An electron in an island with two mirror planes and 11 facets

In nm, the crystal is cut out by z ≥ 0, y ≤ 3, x + y ≤ 4, x + z ≤ 4 and y + z ≤ 4, with their images under sign changes of x and y. Bound the lowest eigenvalue λ of the continuum −∇² with hard walls, and the confinement energy 38.1λ/m meV for an effective mass of m = 0.04 electron masses.

Bounds are rounded outwards (lower ones down, upper ones up). Gaps, percentages and energies in meV come from the printed bounds.

facet | copies | corners | area | distance from (0, 0, 3/2) | copies×area/distance
z = 0 | 1 | (−1, −3, 0), (1, −3, 0), (4, 0, 0), (1, 3, 0), (−1, 3, 0), (−4, 0, 0) | 30 | 3/2 | 20
y = 3 | 2 | (−1, 3, 0), (−1, 3, 1), (1, 3, 1), (1, 3, 0) | 2 | 3 | 4/3
x + y = 4 | 4 | (4, 0, 0), (1, 3, 0), (1, 3, 1), (2, 2, 2) | 7√2/2 | 2√2 | 7
x + z = 4 | 2 | (4, 0, 0), (2, 2, 2), (0, 0, 4), (2, −2, 2) | 8√2 | 5√2/4 | 64/5
y + z = 4 | 2 | (−1, 3, 1), (−2, 2, 2), (0, 0, 4), (2, 2, 2), (1, 3, 1) | 7√2 | 5√2/4 | 56/5

The volume is 15 + 4 + 56/3 + 40/3 + 35/3 = 188/3, and a ball of that volume has a lower level (Faber–Krahn), so λ ≥ 1.625. A trial state that is constant on scaled copies of the surface gives λ ≤ π²Σ(area/distance)/(3×volume) ≈ π²×52.333/(3×62.667), at most 2.748.

The section at height z has the area S = 30 − 2z² for 0 ≤ z ≤ 1, 32 − 4z² for 1 ≤ z ≤ 2 and 64 − 32z + 4z² for 2 ≤ z ≤ 4. By Faber–Krahn in the plane it costs at least V = (2.4048255…)²π/S, so the lowest level of −f″ + Vf is a lower bound. With each slab's least V, integrate −f″ + Vf = 1.79f downwards from f(4) = 0:

down to z | largest S | V ≥ | −f′/f
3.75 | 0.2500 | 72.6 | 8.67
3.5 | 1.000 | 18.1 | 4.45
3.25 | 2.250 | 8.07 | 2.94
3 | 4.000 | 4.54 | 2.12
2.75 | 6.250 | 2.90 | 1.57
2.5 | 9.000 | 2.01 | 1.17
2.25 | 12.25 | 1.48 | 0.844
2 | 16.00 | 1.13 | 0.557
1.75 | 19.75 | 0.919 | 0.294
1.5 | 23.00 | 0.789 | 0.036
1.25 | 25.75 | 0.705 | −0.240
1 | 28.00 | 0.648 | −0.567
0.75 | 28.88 | 0.629 | −1.01
0.5 | 29.50 | 0.615 | −1.77
0.25 | 29.88 | 0.608 | −3.80
0 | 30.00 | 0.605 | −163

With no node, λ ≥ 1.79. Among states even under x → −x and y → −y, Liu's Crouzeix–Raviart bound (9679 faces) puts the first two levels above 1.96 and 3.99. Given the second, Lehmann–Goerisch turns each Ritz upper bound into a lower one, here with polynomials on 82 tetrahedra:

degree | functions | lower | upper | gap/upper | time
2 | 96 | 2.09 | 2.23 | 6.3% | 20 ms
3 | 337 | 2.1606 | 2.1647 | 0.19% | 40 ms
4 | 816 | 2.16262 | 2.16300 | 0.018% | 90 ms
6 | 2816 | 2.162823 | 2.162861 | 0.0018% | 0.5 s

With 2.162823 ≤ λ ≤ 2.162861, the energy is 2060.08 to 2060.13 meV, of which Faber–Krahn proves 75% and the slices 83%. The lowest level that is odd under x → −x lies in [3.6366, 3.6381], by the same method, so it is 1403.7 to 1405.3 meV higher. The lowest level that is odd under y → −y lies in [3.6427, 3.6442], by the same method, so it is 1409.5 to 1411.1 meV higher.